Weighted cluster bounds for the ionic Hubbard model on the two-leg ladder at n = 1/2

Spin-½ electrons move on an infinite one-dimensional lattice with sites A, B, C and D in each cell. Each cell's bonds, with the far end's cell offset in brackets, are of two types:
  α (legs): A–C, B–D, C–A(1), D–B(1), with t = 1
  β (rungs): A–B, C–D, with t = 1.5
Each site has three bonds.

  H = −Σ_bonds t T_ij + Σ_sites [U d_i + ε n_i],

with T_ij = Σ_σ (c†_iσ c_jσ + h.c.), n_i = n_i↑ + n_i↓ and d_i = n_i↑ n_i↓. Here U = 2; ε = −2 on A and D; ε = 2 on B and C. There are n = 1/2 electrons per site, or 2 per cell, and e is the ground-state energy per site. How well do clusters of 2 to 8 sites, and stars, bound e from below?

Bounds are rounded outwards (lower ones down, upper ones up), and levels are rounded down unless marked “about”. Unless stated otherwise, gaps and percentages come from the printed numbers.

Single bonds. Sharing each site's terms equally among its bonds writes H − μ Σ n_i, with μ = −3.6, as a sum of two-site operators h.
  α, 4 per cell (1 = A, 2 = C): h = −T_12 + (2/3)(d_1 + d_2) + (8/15) n_1 + (28/15) n_2. Its covalent and two ionic singlets form [[2.4, −√2, −√2], [−√2, 26/15, 0], [−√2, 0, 4.4]]. With N = 0 to 4 electrons the lowest levels are 0, 1.2 − (1/3)√13 ≥ −0.0019, 0.4, 64/15 − (1/3)√13 ≥ 3.0648 and 92/15.
  β, 2 per cell (1 = A, 2 = B): h = −1.5 T_12 + (2/3)(d_1 + d_2) + (8/15) n_1 + (28/15) n_2. Its covalent and two ionic singlets form [[2.4, −1.5√2, −1.5√2], [−1.5√2, 26/15, 0], [−1.5√2, 0, 4.4]]. The levels are 0, 1.2 − (1/6)√97 ≥ −0.4415, −0.5160, 64/15 − (1/6)√97 ≥ 2.6251 and 92/15.
A cell has ⟨Σ n_i⟩ = 2, so e ≥ [4 × (−0.0019) + 2 × (−0.516) − 3.6 × 2]/4 = −2.0599.

Stars. Give each site its own terms, with μ = −1.5, and half of each of its bonds. Its neighbours then enter through a single orbital 2, with hopping ½√(Σt²).
  A and D: Σt² = 2 × 1² + 1.5², so h = −√1.0625 T_12 + 2 d_1 − 0.5 n_1, with lowest levels 0, −0.25 − 0.75√2 ≥ −1.3107, −2.1578, 0.25 − 0.25√26 ≥ −1.0248 and 1 for N = 0 to 4.
  B and C: Σt² = 2 × 1² + 1.5², so h = −√1.0625 T_12 + 2 d_1 + 3.5 n_1, with lowest levels 0, 1.75 − 0.25√66 ≥ −0.2811, −0.5546, 6.25 − 0.25√138 ≥ 3.3131 and 9 for N = 0 to 4.
So e ≥ [2 × (−2.1578) + 2 × (−0.5546) − 1.5 × 2]/4 = −2.1062.

Upper bounds come from trial states. Uncorrelated sites, filled at random so as to minimize just the on-site terms, have energy −1. A Hartree–Fock state (local spins up to 0.23, hardly any net spin) gives e ≤ −1.5657. Matrix-product states of bond dimension 16, 40 and 100 give e ≤ −1.5897, −1.5941 and −1.5948. A gap is the distance from a lower bound to −1.5948, relative to the energy −1 + 1.5948 = 0.5948 gained over the uncorrelated sites.

Anderson's clusters. Averaging a ground state over the lattice's symmetries keeps its energy and gives equivalent terms equal means. The equivalent sites are A ~ D and B ~ C. So if a cluster operator h has the same total coefficient, for each type of term, as one cell of H − μ Σ n_i, then 4e − 2μ = ⟨h⟩, which is at least the lowest level λ of h over all sectors of particle number and Sᶻ. Each bound has its own best μ, and a cluster's means refer to a mixture of the lowest states of h with the right density. The table gives the lower bound on e when each total is shared equally, and when the shares are optimized. Sites are named by position, so B1 is site B of cell 1.
row | sites | shape | bonds | largest sector | equal weights | optimized | gap | seconds
(a) | A0 B0 C0 | path | 1α 1β | 9 | −1.9420 | −1.9278 | 56% | <0.1
(b) | A0 B0 C0 D0 | 4-ring | 2α 2β | 36 | −1.8953 | −1.8953 | 51% | <0.1
(c) | A0 C0 D0 A1 | star | 2α 1β | 36 | −1.7586 | −1.7504 | 26% | <0.1
(d) | A0 B0 C0 D0 A1 | 4-ring, one dangling site | 3α 2β | 100 | −1.7418 | −1.6871 | 16% | 0.2
(e) | A0 B0 C0 D0 A1 B1 | two 4-rings | 4α 3β | 400 | −1.6940 | −1.6503 | 9.3% | 0.4
(f) | A0 B0 C0 D0 A1 B1 C1 | two 4-rings, one dangling site | 5α 3β | 1225 | −1.7322 | −1.6479 | 8.9% | 2
(g) | A0 B0 C0 D0 A1 B1 C1 D1 | three 4-rings | 6α 4β | 4900 | −1.6884 | −1.6428 | 8.1% | 8
With equal weights (f) loses to some smaller cluster. Optimized, (d) with 5 sites beats every equal-weight row. At equal size, optimized (c) beats (b) despite having fewer bonds.

Number the sites as listed, from 1. Row (a) has bonds α 13, β 12. Its optimized weights, at μ = −3.11, round to
  h = −4 T_13 − 3 T_12 + 4 d_1 + 2.09 d_2 + 1.91 d_3 + 2.22 n_1 + 4.24 n_2 + 5.98 n_3.
With 0, 1, 2, … electrons the lowest levels are about 0.00, −1.492, −1.489, 3.77, 10.15, 21.01, 32.88. The proved minimum gives e ≥ [−1.4917 − 3.11 × 2]/4 ≥ −1.9280. A separate certificate, not shown, has less rounded coefficients, and its own minimum over all particle numbers gives −1.9278.

Row (d) has bonds α 13 24 35, β 12 34. Its optimized weights, at μ = −1.73, round to
  h = −1.65 T_13 − 0.58 T_24 − 1.77 T_35 − 0.22 T_12 − 2.78 T_34 + 0.85 d_1 + 2.94 d_4 + 0.21 d_5 + 0.09 d_2 + 3.91 d_3 − 0.35 n_1 − 0.38 n_4 + 0.19 n_5 + 0.21 n_2 + 7.25 n_3.
The levels are about 0.00, −1.91, −3.290, −3.291, −3.261, −3.15, −2.66, −1.86, −0.14, 9.41, 21.84. The proved minimum gives e ≥ [−3.2907 − 1.73 × 2]/4 ≥ −1.6877. A separate certificate with less rounded coefficients gives −1.6871.

Row (e) has bonds α 13 24 35 46, β 12 34 56. Its optimized weights, at μ = −1.82, round to
  h = −3.04(T_13 + T_35)/2 − 0.96(T_24 + T_46)/2 − 0.26(T_12 + T_56)/2 − 2.74 T_34 + 0.73(d_1 + d_5)/2 + 3.27 d_4 − 0.04(d_2 + d_6)/2 + 4.04 d_3 − 0.01(n_1 + n_5)/2 − 0.35 n_4 + 0.47(n_2 + n_6)/2 + 7.17 n_3.
The levels are about 0.00, −1.80, −2.948, −2.962, −2.956, −2.86, −2.75, −2.39, −1.98, −1.15, 0.78, 10.17, 22.56. The proved minimum gives e ≥ [−2.9616 − 1.82 × 2]/4 = −1.6504. A separate certificate with less rounded coefficients gives −1.6503.

Row (f) has bonds α 13 24 35 46 57, β 12 34 56. In its certificate, at μ = −1.78, h is the sum over rows of the coefficient times the average of the operators.
operators | equal share | mean at equal shares (uncertified) | optimized coefficient, rounded
T_ij on α bonds, total −4:
  T_13 | 1/5 | 0.64 | −1.46
  T_24 | 1/5 | 0.69 | −0.45
  T_35 | 1/5 | 0.61 | −1.54
  T_46 | 1/5 | 0.59 | −0.47
  T_57 | 1/5 | 0.55 | −0.08
T_ij on β bonds, total −3:
  T_12 | 1/3 | 0.83 | −0.17
  T_34 | 1/3 | 0.89 | −2.6
  T_56 | 1/3 | 0.85 | −0.23
d_i on A and D, total 4:
  d_1 | 1/3 | 0.06 | 0.41
  d_4 | 1/3 | 0.08 | 2.92
  d_5 | 1/3 | 0.11 | 0.67
d_i on B and C, total 4:
  d_2 | 1/4 | 0.01 | 0.05
  d_3 | 1/4 | 0.02 | 3.82
  d_6 | 1/4 | 0.01 | 0.08
  d_7 | 1/4 | 0.001 | 0.05
n_i on A and D, total −0.44:
  n_1 | 1/3 | 0.76 | −0.05
  n_4 | 1/3 | 0.71 | −0.34
  n_5 | 1/3 | 0.89 | −0.05
n_i on B and C, total 7.56:
  n_2 | 1/4 | 0.25 | 0.27
  n_3 | 1/4 | 0.30 | 6.9
  n_6 | 1/4 | 0.23 | 0.33
  n_7 | 1/4 | 0.09 | 0.06
The levels are about 0.00, −1.75, −2.95, −3.032, −3.031, −2.96, −2.84, −2.65, −2.42, −1.88, −1.24, −0.38, 1.39, 10.39, 22.24. The proved minimum gives e ≥ [−3.0319 − 1.78 × 2]/4 ≥ −1.6480. A separate certificate with less rounded coefficients gives −1.6479. Equal weights let ⟨n_3⟩ exceed ⟨n_7⟩ by 0.21, and the optimum brings both to about 0.23.

Reweighting (f) gains 0.0843, or 61% of its gap at equal weights. By the unrounded bounds of separate runs, reweighting only n_i gives 37% of that gain, only d_i gives 12% and only T_ij gives 4%. Reweighting all but n_i gives 17%, all but d_i gives 90% and all but T_ij gives 41%.

The gap 0.0531 of (f) splits among the terms of H by the difference of their uncertified means:
term | coefficient per site | mean in the bound | in the best trial state | part of the gap
T_ij on α bonds | −1 | 0.5787 | 0.5170 | 0.0617
T_ij on β bonds | −0.75 | 0.8119 | 0.7826 | 0.0220
d_i on A and D | 1 | 0.0763 | 0.0771 | 0.0008
d_i on B and C | 1 | 0.0095 | 0.0085 | −0.0010
n_i on A and D | −1 | 0.7731 | 0.7883 | −0.0152
n_i on B and C | 1 | 0.2269 | 0.2117 | −0.0152

Result: −1.6428 ≤ e ≤ −1.5948, a gap of 8.1%. The lower bound comes from row (g), by a separate certificate that is not shown. The best mean-field energy found, −1.5657, is too high by 0.0291 to 0.0771.